The Hartree–Fock weight in 1,2-dichloroethane, from energy moments

1,2-Dichloroethane, C₂H₄Cl₂, has the SMILES ClCCCl, whose order numbers its heavy atoms. The conformer taken has these (x, y, z) in Å and their images under x → −x and (y, z) → (−y, −z): Cl1 (0, 0.15, 2.15), C2 (0, −0.56, 0.51), H on C2 (0.89, −1.19, 0.41). Ĥ is the Coulomb Hamiltonian of 10 electrons (40 more are frozen) in 7 orbitals: 9ag² 9bu² 3bg² 3au² 10ag² of Hartree–Fock (RHF) in cc-pVDZ, and the span of their 2 most occupied MP2 natural virtuals. Its rounded integrals define a finite-basis problem, not the continuum one. Energies are in mEh, with totals counted from E(RHF) = −997.079 Eh. The Fock levels are 9ag −525, 9bu −460, 3bg −448, 3au −444, 10ag −439, 10bu 350 and 11ag 416. Percentages are uncertified weights of vectors in excitations i → a of the RHF determinant (only the largest are listed).

ψ is the lowest of 59 ¹Ag states (in C₂h), with energy E₀. Bound w = |⟨Φ|ψ⟩|², for the RHF determinant Φ, from its Lanczos coefficients a_k (diagonal) and b_k, which encode its energy moments, and a sharp floor under the second level. Bounds are rounded outwards. Widths are taken from the printed bounds; other table entries, intermediate steps and diagnostics use unrounded values.

As exceptions, (V/D)², the share of the variance and the share of the slack come from the printed numbers.

The second ¹Ag level (66% 9bu → 10bu), rounded down, is β = 475. A verified Cholesky factorization of Ĥ − β plus a rank-one term proves that only ψ lies below it (this step needs the whole matrix, and is not timed below). So w is Φ's whole weight below 475. These are the heaviest excitations in ψ, each with the norm V and mean energy D of its part of ĤΦ, and the first-order weight (V/D)² (all uncertified):
excitation | coupling V | energy D | (V/D)² | weight in ψ
9ag² → 10bu² | 52 | 1257 | 0.0017 | 0.0014
9ag² → 11ag² | 55 | 1399 | 0.0015 | 0.0013
9ag 9bu → 10bu 11ag | 34 | 1358 | 0.00063 | 0.00076
9bu 10ag → 10bu 11ag | 24 | 1359 | 0.00031 | 0.00067
3bg 3au → 10bu 11ag | 26 | 1478 | 0.00031 | 0.00064

Their V² make up 74% of the variance, b₁² = 104.72². With a₁ = 0, Cantelli's inequality gives w ≥ 475²/(475² + 104.72²) ≈ 0.953. Next, a₂ = 1314.46, so the Ritz values are 657.23 ∓ √(657.23² + 104.72²) = −8.29 and 1322.75. As E₀ is below the first, averaging (Ĥ − 1322.75)² in Φ gives w ≤ (104.72² + 1322.75²)/1331.04² ≈ 0.9938 (Gauss). For the other side, the pivots of the Lanczos matrix minus β start from d₁ = −475, with d₂ = 1314.46 − 475 + 104.72²/475 = 862.5. Closing the chain with a* = β + b₂²/d₂ = 475 + 241.07²/862.5 = 542.4 makes β an eigenvalue, with the levels −9, 475 and 1390.8 (Gauss–Radau) and the lowest eigenvector (1, −0.0860, 0.0376). No spectrum with these moments has less weight below β (Chebyshev–Markov–Stieltjes), so w ≥ 1/(1 + 0.0860² + 0.0376²) ≈ 0.9912.

Repeating this for 5 steps (0.2 ms to find a_k and b_k), the lowest levels also enclose E₀ (Lehmann, Ritz). The last column uses the uncertified w = 0.993063:
k | a_k | b_k | d_k | a* | E₀ ≥ | E₀ ≤ | w ≥ | w ≤ | width/(1 − w)
1 | 0 | 105 | −475 | 452 | −23.1 | 0 | 0.953 | 1 | 6.8
2 | 1314 | 241 | 863 | 542 | −9.01 | −8.29 | 0.9912 | 0.9938 | 0.37
3 | 1417 | 542 | 874 | 811 | −8.645 | −8.552 | 0.99273 | 0.99319 | 0.066
4 | 2151 | 486 | 1340 | 651 | −8.5876 | −8.5811 | 0.993044 | 0.993084 | 0.0058
5 | 1279 | 614 | 628 | 1074 | −8.5854 | −8.5840 | 0.9930591 | 0.9930689 | 0.0014

At k = 3, 72% of the slack is in the lower bound, whose spectrum puts 0.0010 at 475. The true second level has 3.0×10⁻⁷, and the heaviest excited levels have 0.0026 at 1010 (27% 9bu 10ag → 10bu 11ag), 0.00027 at 1132 (40% 9ag² → 10bu²) and 0.0026 at 1456 (37% 9ag² → 11ag²), uncertified. Lowering β to 233 or 88 would leave w ≥ 0.9918 or 0.9867. Knowing E₀ = −8.58 would give Eckart's w ≥ 475/483.58 ≈ 0.982, and Gordon's w ≤ 1/(1 + (8.58/104.72)²) ≈ 0.994, and then [0.99273, 0.99309] at k = 2, [0.993025, 0.993069] at k = 3 and [0.9930609, 0.9930642] at k = 4.

Varying C2–C3 (moving its two sides rigidly), with new orbitals each time:
C2–C3 | b₁ | a₂ | b₂ | β | w ≥ (Cantelli) | w at k = 2 | w later | heaviest excitation
1.30 Å | 107 | 1285 | 257 | 471 | 0.951 | [0.9901, 0.9933] | [0.9901, 0.9933] at k = 2 | 0.15% 9ag² → 10bu²
1.51 Å | 105 | 1314 | 241 | 475 | 0.953 | [0.9912, 0.9938] | [0.9912, 0.9938] at k = 2 | 0.14% 9ag² → 10bu²
1.80 Å | 108 | 1348 | 225 | 483 | 0.952 | [0.9914, 0.9937] | [0.9914, 0.9937] at k = 2 | 0.15% 9ag² → 11ag²